Random pinning in a harmonic star lattice: the zero-point energy

Atoms of mass 1 on the infinite star lattice (the 3.12.12 tiling, whose triangles are joined by link bonds) have one displacement x each. A site has 2 triangle bonds and 1 link bond. A bond costs ½K(x_i − x_j)², with K = 2 (triangle) and 1 (link), and each site has a tether 4x². Independently, with probability 1/4, each tether has its stiffness multiplied by 9.
Bound the quantum ground-state energy per atom, e, with ħ = 1.

Bounds and ranges, including those in percent, are rounded outwards (lower ends down, upper ends up). Gaps and other percentages come from the printed bounds.

Let ξ = 1 or 9 be the factor on a tether's stiffness, so that ξ_k = ⟨ξᵏ⟩ = 3, 21, 183, 1641. With D the force-constant matrix in mass-weighted coordinates, e = ½ tr √D per atom. This is 1.789560 to 1.789561 if every ξ = 1, and 4.386639 to 4.386640 if every ξ = 9. It is jointly concave in the ξ's and, as a trace norm, jointly convex in their square roots. By Jensen's inequality, the uniform crystal with ξ = 3 gives e ≤ 2.689, and that with ξ = 9/4 = ⟨√ξ⟩² gives e ≥ 2.392. Raising one ξ lowers D^(−1/2), and with it the slope of e in any other, so e is also concave in the probability. Two pure domains thus give e ≥ 3/4 × 1.789560 + 1/4 × 4.386639 ≥ 2.438.

At most μ₀ = 1 mode per atom can have ω > 0. The moments μ_k = tr Dᵏ per atom are sums over closed walks on the atoms. Staying has the weight (5 + 8ξ)/m, and stepping along a bond −K/m. Using one tether j times brings a factor ξ_j:
μ₁ = 5 + 8ξ₁ = 29
μ₂ = 34 + 80ξ₁ + 64ξ₂ = 1618
μ₃ = 244 + 816ξ₁ + 960ξ₂ + 512ξ₃ = 116548
μ₄ = 1784 + 7808ξ₁ + 11904ξ₂ + 1152ξ₁² + 10240ξ₃ + 4096ξ₄ = 8881016

Now 2e sums ω over the modes, and μ_k sums ω²ᵏ. By Hölder's inequality, e ≤ ½√(μ₀μ₁) ≤ 2.6926 and e ≥ ½√(μ₁³/μ₂) ≥ 1.9412. Polynomials that are nonnegative for ω ≥ 0 and have no odd power beyond ω, summed over the modes, do better:
(ω − 4)²(ω − 9)²(ω² + 26ω + 205) = ω⁶ − 230ω⁴ + 26365ω² − 158184ω + 265680 ≥ 0, so 316368e ≤ 265680μ₀ + 26365μ₁ − 230μ₂ + μ₃, or e ≤ 2.4487.
ω(ω − 4)²(ω − 9)²(205ω³ + 5330ω² + 48109ω + 158184) = 205ω⁸ − 41066ω⁶ + 2758285ω⁴ − 85710960ω² + 205006464ω ≥ 0, so 410012928e ≥ 85710960μ₁ − 2758285μ₂ + 41066μ₃ − 205μ₄, or e ≥ 2.4103.

Such polynomials with n double roots need the moments up to μ_2n, and the best roots are Gauss nodes. The moments are exact, from an expansion in the fluctuations of ξ with the listed number of terms.
n | μ_2n/μ_(2n−1) | terms | e ≥ | e ≤ | gap/upper bound | seconds from n − 1 to n
2 | 76.2 | 15 | 2.4258 | 2.4442 | 0.75% | 0.002
3 | 77.2 | 41 | 2.4332 | 2.4411 | 0.32% | 0.003
4 | 77.3 | 104 | 2.440268 | 2.440476 | 0.0085% | 0.003
5 | 77.3 | 255 | 2.440359 | 2.440461 | 0.0042% | 0.005
6 | 77.4 | 612 | 2.440451 | 2.440456 | 0.00020% | 0.006
In all, 2.440451 ≤ e ≤ 2.440456.

The random mixture lies 0.066% to 0.067% above two pure domains. At other probabilities, with n = 15:
probability | μ₁ | μ₂ | e ≥ | e ≤ | excess over domains
0.1 | 19.4 | 754 | 2.050056 | 2.050057 | 0.038% to 0.039%
0.5 | 45 | 3058 | 3.090226 | 3.090227 | 0.068% to 0.069%
0.75 | 61 | 4498 | 3.738934 | 3.738935 | 0.041% to 0.042%
0.9 | 70.6 | 5362 | 4.127674 | 4.127675 | 0.017% to 0.019%